Three quarks of masses 3, 3 and 5 with a Coulomb strength of 1/4

In the 3D continuum (ħ = 1), with no exchange symmetry imposed, H = p₁²/6 + p₂²/6 + p₃²/10 + Σ (rᵢⱼ − 1/(4rᵢⱼ)). Bound the lowest energy E at zero total momentum.

Final and intermediate bounds are rounded outwards (lower ones down, upper ones up), with their coefficients rounded in the safe direction. Gaps come from the printed numbers.

1. Sharing the kinetic energy. Each of these momenta is conjugate to its pair's separation, and is squared using p₁ + p₂ + p₃ = 0:
k₁₂ = p₁/2 − p₂/2, k₁₂² = p₁²/2 + p₂²/2 − p₃²/4
k₁₃ = 0.6p₁ − 0.4p₃, k₁₃² = 0.6p₁² − 0.24p₂² + 0.4p₃²
k₂₃ = 0.6p₂ − 0.4p₃, k₂₃² = −0.24p₁² + 0.6p₂² + 0.4p₃²
The kinetic energy is at least 0.199k₁₂² + 0.186k₁₃² + 0.186k₂₃², term by term:
p₁²: (1/2)·0.199 + 0.6·0.186 − 0.24·0.186 ≤ 1/6
p₂²: (1/2)·0.199 − 0.24·0.186 + 0.6·0.186 ≤ 1/6
p₃²: −(1/4)·0.199 + 0.4·0.186 + 0.4·0.186 ≤ 0.1

2. The pairs. H is at least the sum of three pair Hamiltonians, each its ak² plus its potential. If φu > 0 and Q = r(h − ε)(φu)/φ ≥ 0, then h ≥ ε, by Barta's inequality. The polynomial u is the series solution of Q = 0, cut off and rounded down.
As 0.199 ≥ 1/5.03, pair 12 is at least h/5.03, with h = −∇² − 1.2575/r + 5.03r.
ε = 4.76, φ = exp(−3.5r): Q = −ru″ − (2 − 7r)u′ + (5.7425 − 17.01r + 5.03r²)u.
Then u = 1 + 2.87r + 3.26r² + 1.71r³ gives Q ≥ 0.0025 + 0.000975r + 0.05185r² + 4.713r³ − 12.69r⁴ + 8.601r⁵ ≥ 0, as 12.69² ≤ 4·4.713·8.601.
As 0.186 ≥ 1/5.38, pairs 13 and 23 are each at least h/5.38, with h = −∇² − 1.345/r + 5.38r.
ε = 4.88, φ = exp(−3.7r): Q = −ru″ − (2 − 7.4r)u′ + (6.055 − 18.57r + 5.38r²)u.
Then u = 1 + 3.02r + 3.67r² + 2.15r³ gives Q ≥ 0.015 + 0.0441r + 0.03645r² + 8.843r³ − 20.19r⁴ + 11.56r⁵ ≥ 0, as 20.19² ≤ 4·8.843·11.56.
So E ≥ 4.76/5.03 + 4.88/5.38 + 4.88/5.38 ≥ 2.760.

3. A Gaussian. Take ψ = exp(−(2r₁₂² + 3r₁₃² + 3r₂₃²)/2), and read its coefficients as conductances, with Laplacian
L = [5, −2, −3; −2, 5, −3; −3, −3, 6].
With node 3 grounded, its inverse is [5, 2; 2, 5]/21.
The resistances Rᵢⱼ are 6 (12), 5 (13) and 5 (23), over 21. Each component of rᵢⱼ has the variance Rᵢⱼ/2, so ⟨r⟩ = 2√(R/π) and ⟨1/r⟩ = 2/√(πR), while ⟨pᵢ²⟩ = 3Lᵢᵢ/2. The kinetic energy is (3/4)(5/3 + 5/3 + 6/5) = 3.4, Σ⟨1/r⟩ = 2√(21/π)·(1/√6 + 1/√5 + 1/√5) ≥ 6.7359, and Σ⟨r⟩ = 2(√6 + √5 + √5)/√(21π) ≤ 1.7044.

4. The upper bound. Stretching that state by t gives ⟨H⟩ ≤ 3.4/t² + 1.7044t − 1.6839/t. At t = 1.4, E ≤ 2.919.

Result: 2.760 ≤ E ≤ 2.919. The gap is 9.2% of the trial state's kinetic energy, 3.4/1.4² ≈ 1.73. Exact pair levels, which guided each ε, would give 2.843, and a basis of Gaussians gives 2.871 (both uncertified).

Second case. With no exchange symmetry imposed, H = p₁²/6 + p₂²/6 + p₃²/10 + Σ (rᵢⱼ − 1/rᵢⱼ).

1. Sharing the kinetic energy. As in the last case.

2. The pairs.
As 0.199 ≥ 1/5.03, pair 12 is at least h/5.03, with h = −∇² − 5.03/r + 5.03r.
ε = −3.71, φ = exp(−4.2r): Q = −ru″ − (2 − 8.4r)u′ + (3.37 − 13.93r + 5.03r²)u.
Then u = 1 + 1.685r + 0.9837r² gives Q ≥ 0.00025r + 1.3991r² − 5.2274r³ + 4.9480r⁴ ≥ 0, as 5.2274² ≤ 4·1.3991·4.9480.
As 0.186 ≥ 1/5.38, pairs 13 and 23 are each at least h/5.38, with h = −∇² − 5.38/r + 5.38r.
ε = −4.60, φ = exp(−4.4r): Q = −ru″ − (2 − 8.8r)u′ + (3.42 − 14.76r + 5.38r²)u.
Then u = 1 + 1.71r + 1.02r² gives Q ≥ 0.0162r + 1.580r² − 5.856r³ + 5.487r⁴ ≥ 0, as 5.856² ≤ 4·1.580·5.487.
So E ≥ −3.71/5.03 − 4.60/5.38 − 4.60/5.38 ≥ −2.448.

3. A Gaussian. As in the last case.

4. The upper bound. Stretching that state by t gives ⟨H⟩ ≤ 3.4/t² + 1.7044t − 6.7359/t. At t = 0.85, E ≤ −1.769.

Result: −2.448 ≤ E ≤ −1.769. The gap is 14.4% of the trial state's kinetic energy, 3.4/0.85² ≈ 4.71. Exact pair levels would give −2.399, and a basis of Gaussians gives −2.186 (both uncertified).